Two-mode Rabi model with a Kerr term: bounds on ⟨a†a⟩

A doublet (σz = ±1, σ₊ = σ₋† = |↑⟩⟨↓|) couples to untruncated oscillators a and b. In units of a's quantum,
H = a†a + b†b + 0.5σz + 0.05a†²a² + 0.2(ab + a†b†)(σ₊ + σ₋).
Enclose ⟨a†a⟩ in the lowest of the states that H connects to |0,0,↓⟩ (no quanta in a, none in b).

Bounds are rounded outwards (lower ones down, upper ones up), and pivots are rounded down. Widths come from the printed numbers.

abσ₊ annihilates |0,0,↓⟩, and a†b†σ₊ and a†b†σ₋ alternately generate |0,0,↓⟩, |1,1,↑⟩, |2,2,↓⟩, |3,3,↑⟩, |4,4,↓⟩, …. In this chain d(n) = ⟨n|H|n⟩ and β(n) = ⟨n−1|H|n⟩², counting sites from 0.
|2j,2j,↓⟩: d(2j) = 2j + 2j − 0.5 + 0.05(2j)(2j−1) = 0.2j² + 3.9j − 0.5, β(2j) = 0.04(2j)².
|2j+1,2j+1,↑⟩: d(2j+1) = (2j+1) + (2j+1) + 0.5 + 0.05(2j+1)(2j) = 0.2j² + 4.1j + 2.5, β(2j+1) = 0.04(2j+1)².
Thus d = −0.5, 2.5, 3.6, 6.8, 8.1, 11.5, 13, 16.6, … and β = 0, 0.04, 0.16, 0.36, 0.64, 1, 1.44, 1.96, ….

The lowest state is a trial state for H + εa†a, whose lowest level therefore obeys E(ε) ≤ E(0) + ε⟨a†a⟩. So E(0) is needed from above, and E(±ε) from below. The state ψ = (100, −7, 1) has Σψ² = 10050 and Σdψ² = −5000 + 122.5 + 3.6 = −4873.9, and the links subtract 2(700√0.04 + 7√0.16) ≥ 285.6, so ⟨H⟩ ≤ (−4873.9 − 285.6)/10050 ≤ −0.5133. Its own value of a†a, (49 + 2)/10050 ≈ 0.00507, is no bound.

For ε = 0.05, d(2j) = 0.2j² + 4j − 0.5 and d(2j+1) = 0.2j² + 4.2j + 2.55. For any weight q > 0, a link can lower the energy by at most qψ(n)² + (β/q)ψ(n−1)², by a completed square. So H ≥ diag R, with R(n) = d(n) − q(n) − β(n+1)/q(n+1) and q(0) = 0. The weights q(2j) = 2(2j) and q(2j+1) = 2(2j+1) give
R(2j) = 0.2j² + 4j − 0.5 − 2(2j) − 0.02(2j+1) = 0.2j² − 0.04j − 0.52,
R(2j+1) = 0.2j² + 4.2j + 2.55 − 2(2j+1) − 0.02(2j+2) = 0.2j² + 0.16j + 0.51.
Beyond site 3, R(n) ≥ R(4) = 0.2 ≥ x = −0.5134, so there the pivots of H − x, eliminated inwards by p(n) = d(n) − x − β(n+1)/p(n+1), are at least q(n). From q(4) = 8, rounding down:
p(3): 7.4634 − 0.64/8 → 7.3834
p(2): 4.2134 − 0.36/7.3834 → 4.1646
p(1): 3.0634 − 0.16/4.1646 → 3.0249
p(0): 0.0134 − 0.04/3.0249 → 0.0001
All are positive, so E(0.05) ≥ −0.5134.

For ε = −0.05, d(2j) = 0.2j² + 3.8j − 0.5 and d(2j+1) = 0.2j² + 4j + 2.45. The same q gives R(2j) = 0.2j² − 0.24j − 0.52 and R(2j+1) = 0.2j² − 0.04j + 0.41. Beyond site 3, R(n) ≥ R(4) = −0.2 ≥ x = −0.5138, and from q(4) = 8:
p(3): 7.1638 − 0.64/8 → 7.0838
p(2): 4.0138 − 0.36/7.0838 → 3.9629
p(1): 2.9638 − 0.16/3.9629 → 2.9234
p(0): 0.0138 − 0.04/2.9234 → 0.0001
So E(−0.05) ≥ −0.5138.

Hence ⟨a†a⟩ ≥ (−0.5134 + 0.5133)/0.05 = −0.002 (which is trivial) and ⟨a†a⟩ ≤ (−0.5133 + 0.5138)/0.05 = 0.01. With more digits in the energies, and ⟨a†a⟩ ≈ 0.00459 as the scale:
last site kept | ε | lower | upper | width/⟨a†a⟩
1 | ±0.1 | 0.00 | 1.47 | 320
1 | ±0.01 | −0.014 | 0.023 | 8.1
1 | ±0.001 | −0.18 | 0.19 | 81
3 | ±0.1 | 0.00443 | 0.00476 | 0.072
3 | ±0.01 | 0.004571 | 0.004609 | 0.0083
3 | ±0.001 | 0.004564 | 0.004616 | 0.011
5 | ±0.1 | 0.00443 | 0.00476 | 0.072
5 | ±0.01 | 0.004573 | 0.004606 | 0.0072
5 | ±0.001 | 0.0045882 | 0.0045915 | 7.2e-4

The curvature −E″(0) ≈ 0.0032 adds about 0.0032|ε| to the width at small ε, while errors in the energies are divided by |ε|. From the row with last site 5 and ε = ±0.001, 0.0045882 ≤ ⟨a†a⟩ ≤ 0.0045915.